Barta's bound for the XXZ model on a polyhedron of 4 triangles, 8 quadrilaterals and 4 pentagons

For 18 spins 1/2, H = Σ (−SᵢˣSⱼˣ − SᵢʸSⱼʸ + SᵢᶻSⱼᶻ) over 32 bonds: the path 1–2–…–18, 1–9, 1–16, 2–7, 3–15, 3–16, 4–7, 5–13, 6–8, 6–12, 8–10, 9–17, 10–18, 11–14, 13–15, 14–18. Bound the lowest energy E with total Sᶻ = 0, and the step from E to the lowest energy with Sᶻ = 1.

Bounds are rounded outwards (lower ones down, upper ones up) unless marked “about”. Errors and the step's range come from the printed bounds.

Every exchange element is −1/2, though the graph has odd loops, so E ≥ min Hψ/ψ for any ψ > 0 on the 48,620 configurations with 9 spins down. If a counts antiparallel bonds, ψ = 1 has Hψ/ψ = 8 − a. As a is at most 28 and averages 32×2×9×9/(18×17) = 288/17, −20 ≤ E ≤ −8.941.

Take ψ = tᵃ with t = 1.25. Exchanging an antiparallel bond's spins adds −½t^(the change in a) to the diagonal energy. The worst configuration at each a:
a | configurations | down spins of the worst | Hψ/ψ
28 | 4 | {1,3,5,7,8,10,12,14,17} | −6 − ½(4t⁻² + 8t⁻³ + 8t⁻⁴ + 8t⁻⁵) ≥ −12.278
26 | 16 | {1,3,5,6,7,10,12,14,17} | −5 − ½(t² + 2t⁻¹ + 5t⁻² + 6t⁻³ + 6t⁻⁴ + 6t⁻⁵) ≥ −11.930
25 | 96 | {2,4,6,9,10,12,14,15,16} | −4.5 − ½(1 + 6t⁻¹ + 8t⁻² + 6t⁻³ + 2t⁻⁴ + 2t⁻⁵) ≥ −12.234
24 | 216 | {1,3,5,7,8,11,13,14,17} | −4 − ½(3t + 4 + t⁻¹ + 5t⁻² + 6t⁻³ + 3t⁻⁴ + 2t⁻⁵) ≥ −12.354
23 | 432 | {2,3,5,8,9,10,12,14,16} | −3.5 − ½(t² + 4t + 2 + 3t⁻¹ + 3t⁻² + 6t⁻³ + 3t⁻⁴ + t⁻⁵) ≥ −12.256
22 | 1240 | {2,3,4,6,9,10,12,14,17} | −3 − ½(2t² + 3t + 3 + 3t⁻¹ + 7t⁻² + 2t⁻³ + 2t⁻⁵) ≥ −12.218
21 | 2352 | {2,3,5,8,9,10,12,14,15} | −2.5 − ½(t³ + 3t² + 4t + 2 + 2t⁻¹ + 2t⁻² + 3t⁻³ + 2t⁻⁴ + 2t⁻⁵) ≥ −12.266
20 | 3596 | {2,3,4,8,9,12,13,14,17} | −2 − ½(2t² + 4t + 8 + 4t⁻¹ + 2t⁻²) ≥ −12.303
19 | 5472 | {1,3,4,8,9,10,12,13,14} | −1.5 − ½(t⁵ + 2t² + 5t + 4 + 3t⁻¹ + 3t⁻² + t⁻³) ≥ −12.130
18 | 6952 | {2,3,5,8,9,10,12,13,17} | −1 − ½(t⁴ + t³ + 2t² + 4t + 7 + 3t⁻¹) ≥ −11.960
17 | 7264 | {2,3,5,8,9,10,11,13,15} | −0.5 − ½(t⁵ + t³ + 4t² + 5t + 5 + t⁻¹) ≥ −12.153
16 | 6972 | {2,3,5,8,9,10,13,14,15} | −½(t⁵ + t⁴ + t³ + 3t² + 8t + 2) ≥ −12.067
15 | 5520 | {1,2,4,5,9,10,11,13,14} | 0.5 − ½(2t⁵ + t³ + 5t² + 7t) ≥ −11.810
14 | 3816 | {1…5,9,10,11,12} | 1 − ½(t⁵ + t⁴ + 5t³ + 3t² + 4t) ≥ −11.474
13 | 2352 | {1,2,3,4,8…12} | 1.5 − ½(3t⁵ + t⁴ + 2t³ + 3t² + 2t + 1 + t⁻¹) ≥ −10.746
12 | 1204 | {1,5,6,8,9,12,13,16,17} | 2 − ½(8t⁴ + 4t²) ≥ −10.891
11 | 656 | {1,2,5,6,8…12} | 2.5 − ½(4t⁵ + 2t³ + 3t² + t + t⁻¹) ≥ −8.926
10 | 328 | {1,2,3,4,7…11} | 3 − ½(2t⁵ + 4t⁴ + 2t³ + 2t²) ≥ −8.451
9 | 96 | {2…10} | 3.5 − ½(2t⁵ + 2t⁴ + 3t³ + t² + t) ≥ −6.330
8 | 36 | {1,2,6…12} | 4 − ½(8t⁵) ≥ −8.208
So E ≥ −12.354. Raising t worsens the row a = 20, and lowering it a = 24. Numerically, those values of a hold 13% and 9.8% of the true state's weight.

For comparison, H is half the sum of the stars of 3 and 4 bonds around every site, with the minima −(3 + 2)/4 and −(4 + 2)/4, so E ≥ ½(−8×1.25 − 10×1.5) = −12.5.

The eigenvector certifies −11.21335 ≤ E ≤ −11.21334. Barta's and Rayleigh's bounds, each optimized, with parameters counted after symmetry and errors relative to that upper end:
  tᵃ (1 parameter, 0.1 s): −12.314 (9.8%) and −11.046 (1.5%)
  a factor per bond (5 parameters, 0.1 s): −12.109 (8.0%) and −11.059 (1.4%)
  + pairs at distance 2 (14 parameters, 0.3 s): −11.949 (6.6%) and −11.156 (0.51%)
  + all pairs (22 parameters, 0.4 s): −11.735 (4.7%) and −11.178 (0.32%)
Rayleigh's best t is about 1.346, and at its unrounded value Barta's bound is about −14.8.

With 8 spins down, such functions give [−11.562, −10.902]. So by them alone the step lies between −11.562 + 11.178 = −0.384 and −10.902 + 11.735 = 0.833, which doesn't even show its sign. That sector's eigenvector certifies [−10.94643, −10.94642], and the two eigenvectors narrow the difference to [0.26691, 0.26693].